Grand potential of free fermions on a two-dimensional net with coordination 5, 6 and 7 at T = 1

The infinite net has sites A, B and C in each cell (r₁,r₂). The bonds are A–A(0,1), A–B, A–B(0,−1), A–B(0,1), A–C(−1,−1), A–C(−1,1), B–B(0,1), B–C, C–C(0,1) and their translates, where a bare letter means cell 0. Spinless fermions hop with the one-particle matrix h, whose elements are −1 on every bond, with site energies 2 measured from the chemical potential. With Boltzmann's constant 1, bound W = 1 − T ln 2 − Ω, where Ω is the grand potential per site.

Bounds are rounded outwards (lower ones down, upper ones up), and the gaps between them come from the printed numbers.

Over h's eigenvalues ε, Ω = ⟨ε⟩/2 − T⟨ln 2cosh(ε/2T)⟩. So W is the mean of g(x) = ln cosh((1/2)√x) over the spectrum of x = h². As a sum of T ln(1 + x/ν²) over Matsubara frequencies ν, g has derivatives of alternating sign. The absolute entries of h map the site weights (3, 3, 2) to (25, 23, 17), at most 17/2 times as much, so x ≤ 289/4.

Summing the squares in a row of hᵏ gives the diagonal of h²ᵏ.
At A, h²: 2² + 7×1² = 11; h⁴: 11² + 3×4² + 2×3² + 8×2² + 5×1² = 224; h⁶: 38² + 2×29² + 2×24² + 20² + 2×19² + 2×12² + 2×10² + 2×7² + 3×6² + 6×5² + 4² + 6×3² + 2×2² + 8×1² = 6330.
At B, h²: 2² + 6×1² = 10; h⁴: 10² + 4² + 11×2² + 6×1² = 166; h⁶: 32² + 24² + 2×19² + 2×18² + 2×10² + 6×6² + 6×5² + 3×4² + 8×3² + 2×2² + 8×1² = 3672.
At C, h²: 2² + 5×1² = 9; h⁴: 9² + 6×4² + 7×2² + 7×1² = 212; h⁶: 38² + 2×29² + 2×27² + 24² + 20² + 2×12² + 4×10² + 6² + 4×5² + 2×4² + 10×3² + 2×2² + 8×1² = 6522.

For k = 0, 1, …, the moments mₖ = ⟨xᵏ⟩ begin 1, 10, 602/3, 5508, 541474/3, 19511260/3, 739797596/3, 28893492224/3. The means of (289/4 − x)xᵏ begin 249/4, 3131/6, 53941/6, 652385/3, 13073491/2, 669890939/3.

A Gauss, Radau or Lobatto rule replaces the spectrum by a few weighted nodes with the same moments up to order K, fixing none, one or both ends of x's range as nodes. The others are the roots of a polynomial that is orthogonal under the weight which vanishes at those ends. The rule integrates a Hermite interpolant of g, whose remainder has one sign, so rules with a node at 0 give lower bounds and the others upper bounds.
K = 1: Lobatto gives (249/289) g(0) + (40/289) g(289/4), so W ≥ 0.492.
   Gauss gives g(10), so W ≤ 0.930.
K = 2: Radau gives (151/301) g(0) + (150/301) g(301/15), so W ≥ 0.776.
   Radau gives 0.9747 g(6262/747) + 0.02532 g(289/4) ≈ 0.788 + 0.090, so W ≤ 0.878.
K = 3: Lobatto gives 0.4424 g(0) + 0.55050 g(17.228) + 0.007141 g(289/4) ≈ 0 + 0.7695 + 0.0254, so W ≥ 0.794.
   Gauss, from the roots of 453x² − 15756x + 66658, gives 0.7965 g(4.929) + 0.2035 g(29.85) ≈ 0.414 + 0.416, so W ≤ 0.830.
K = 4: Radau, from the roots of 33329x² − 1574193x + 13231193, gives 0.3157 g(0) + 0.5851 g(10.94) + 0.09920 g(36.29) ≈ 0 + 0.583 + 0.230, so W ≥ 0.813.
   Radau, from the roots of x² − 30.7858x + 113.653, gives 0.74713 g(4.2894) + 0.25079 g(26.496) + 0.0020780 g(289/4) ≈ 0.345 + 0.473 + 0.007, so W ≤ 0.825.

Gaps are relative to the last row's midpoint, W ≈ 0.817, and some odd K are skipped.
K | W ≥ | W ≤ | gap/W
5 | 0.8145 | 0.8181 | 0.44%
6 | 0.8163 | 0.8177 | 0.17%
7 | 0.81659 | 0.81708 | 0.060%
8 | 0.81687 | 0.81703 | 0.020%
10 | 0.816923 | 0.816946 | 0.0028%
12 | 0.8169294 | 0.8169326 | 0.00039%
14 | 0.81693026 | 0.81693070 | 5.4×10⁻⁵%
These rules and 20 exact moments took 0.2 s. The high-temperature series begins 5/4 − 301/288 + 153/80 − 4602529/967680 ≈ −2.639, with growing terms from the second on. At K = 8, knowing only x ≤ 289/2 gives W ≤ 0.81706, and having no ceiling W ≤ 0.81708, which multiply the gap by 1.2 and 1.3.

Now reverse the hopping's sign on the A–B(0,1) bonds.
At A, h²: 2² + 7×1² = 11; h⁴: 11² + 6² + 6×4² + 5×2² + 7×1² = 280; h⁶: 50² + 33² + 2×30² + 2×27² + 2×24² + 15² + 2×12² + 3×9² + 6×6² + 9×3² + 10×1² = 9062.
At B, h²: 2² + 6×1² = 10; h⁴: 10² + 6² + 4×4² + 5×2² + 6×1² = 226; h⁶: 44² + 33² + 4×24² + 15² + 2×12² + 4×9² + 4×6² + 10×3² + 2×2² + 8×1² = 6416.
At C, h²: 2² + 5×1² = 9; h⁴: 9² + 6×4² + 6×2² + 7×1² = 208; h⁶: 38² + 4×27² + 2×24² + 6×12² + 3×9² + 2×6² + 2×4² + 11×3² + 8×1² = 6830.
The moments become 1, 10, 238, 7436, 260598, 9692740, …, first differing at m₂. With the same K for both models, it takes K = 3 to prove that this raises Ω, by W ≤ 0.7945 against the old bound to more digits, W ≥ 0.7949.